Free energy of the face-cubic ferromagnet on the triangular lattice

The infinite triangular lattice has a site at each integer (x,y). Bonds join sites that differ by (1,0), (0,1) or (1,−1). Each site has a unit vector along one of the axes X, Y, Z or their opposites x, y, z, and cᵢⱼ is the scalar product of two of them. The Boltzmann weight has a factor (4/3)^cᵢⱼ for each bond. Z sums these weights on a box of N sites with free boundaries. Bound p = lim (ln Z)/N, which is −βf per site.

Bounds are rounded outwards (lower ones down, upper ones up). Gaps and percentages come from the printed numbers.

The best product state found is uniform. Its mean log weight is zero, so its entropy gives p ≥ 1.7917 (Gibbs–Bogoliubov).

Order the sites by y, then x, and write the weight as a product of one factor W per site, which depends on that site and on a few earlier ones, its shield. Summing over the last site turns its W into a number R(shield), and so on backwards, so each site multiplies Z by between min R and max R. Moving a positive factor from some sites in one W to their translates in another leaves p unchanged, and can make R more even. Site 0 is the origin, and its shield is the first k of 1, 2, … = (−1,0), (1,−1), (0,−1), (2,−1), (3,−1), (−2,0), (4,−1). Shield states are listed up to rotations and reflections of all the spins together.

With nothing moved, only the sites that interact with site 0 matter.
W = (4/3)^(c₀₁ + c₀₂ + c₀₃), so R(XXX) = 2.370 + 4 + 0.422 = 6.792, R(XXY) = R(XYX) = R(XYY) = 1.778 + 1.333 + 2 + 0.563 + 0.750 = 6.424, R(XYZ) = 3×1.3333 + 3×0.7500 ≈ 6.250, and otherwise R = 6.083.
Hence, rounding outwards, 6.083 ≤ e^p ≤ 6.793, and 1.805 ≤ p ≤ 1.916.

At k = 3, move factors from 1,3 to 0,2 and 2,3 to 0,1.
W = (4/3)^(c₀₁ + c₀₂ + c₀₃) · (31/30)^(c₀₁ + c₀₂ − c₁₃ − c₂₃), so R(XXX) = 6.486, R(XXY) = 6.508, R(XXx) = 1.5202 + 4×1.0678 + 0.7500 ≈ 6.541, R(XYX) = R(XYY) = 6.276, R(XYZ) = 6.291, R(XYx) = R(XYy) = 6.308, R(XxX) = R(XxY) = R(Xxx) = 1.333 + 4 + 0.750 = 6.083.
Hence, rounding outwards, 6.083 ≤ e^p ≤ 6.542, and 1.805 ≤ p ≤ 1.879.

At k = 4, move factors from 1,2 to 0,4; 1,3 to 0,2 and 2,3 to 0,1.
W = (4/3)^(c₀₁ + c₀₂ + c₀₃) · (33/32)^(c₀₂ + c₀₄ − c₁₂ − c₁₃) · (30/29)^(c₀₁ − c₂₃). The 48 sums run from R(XYYy) = 1.3333 + 1.7185 + 2×0.9667 + 0.7008 + 0.5438 ≈ 6.230 to R(XXxX) = 1.5174 + 4×1.0345 + 0.7052 ≈ 6.361.
Hence, rounding outwards, 6.229 ≤ e^p ≤ 6.361, and 1.829 ≤ p ≤ 1.851.

Next, arbitrary moved factors are optimized for each side separately, the lower one by a local search. The upper bound is then the Markov entropy decomposition, which replaces the entropy per site by that of a site given its shield. Gaps are relative to Δ = p − 1.7918, the gain over uniformly random states, which is 0.0476 at the midpoint of the best bounds.
k | shield states | p ≥ | p ≤ | gap/Δ | time
3 | 11 | 1.805 | 1.873 | 143% | 0.07 s
4 | 48 | 1.8354 | 1.8434 | 17% | 0.09 s
5 | 236 | 1.8363 | 1.8430 | 14% | 0.2 s
6 | 1,248 | 1.8388 | 1.8399 | 2.3% | 0.8 s
7 | 6,896 | 1.83900 | 1.83979 | 1.7% | 7 s

Adding (2,−1) at k = 4 divides the gap by 8.5, while adding (3,−1) at k = 5 removes 16% of it. The Bethe approximation, 1.8331, lies 12% of Δ below the best lower bound. At k = 5, the upper bound is 1.916 with nothing moved, no better with one-site factors, 1.8433 with pairs and 1.8430 with triples, as with all factors.

The local distribution that attains the k = 7 upper bound has, uncertified, ⟨cᵢⱼ⟩ = 0.121, against 0 in the product state. With the weight (4/3)^(cᵢⱼ) changed to w^(cᵢⱼ), the bounds on p are these.
w | product state ≥ | k = 5 ≥ | k = 5 ≤
11/10 | 1.791 | 1.79640 | 1.79661
6/5 | 1.791 | 1.8091 | 1.8107
5/4 | 1.791 | 1.8181 | 1.8211
4/3 | 1.791 | 1.8363 | 1.8430
3/2 | 1.791 | 1.883 | 1.905
5/3 | 1.796 | 1.943 | 1.991
5/2 | 2.765 | 2.766 | 2.781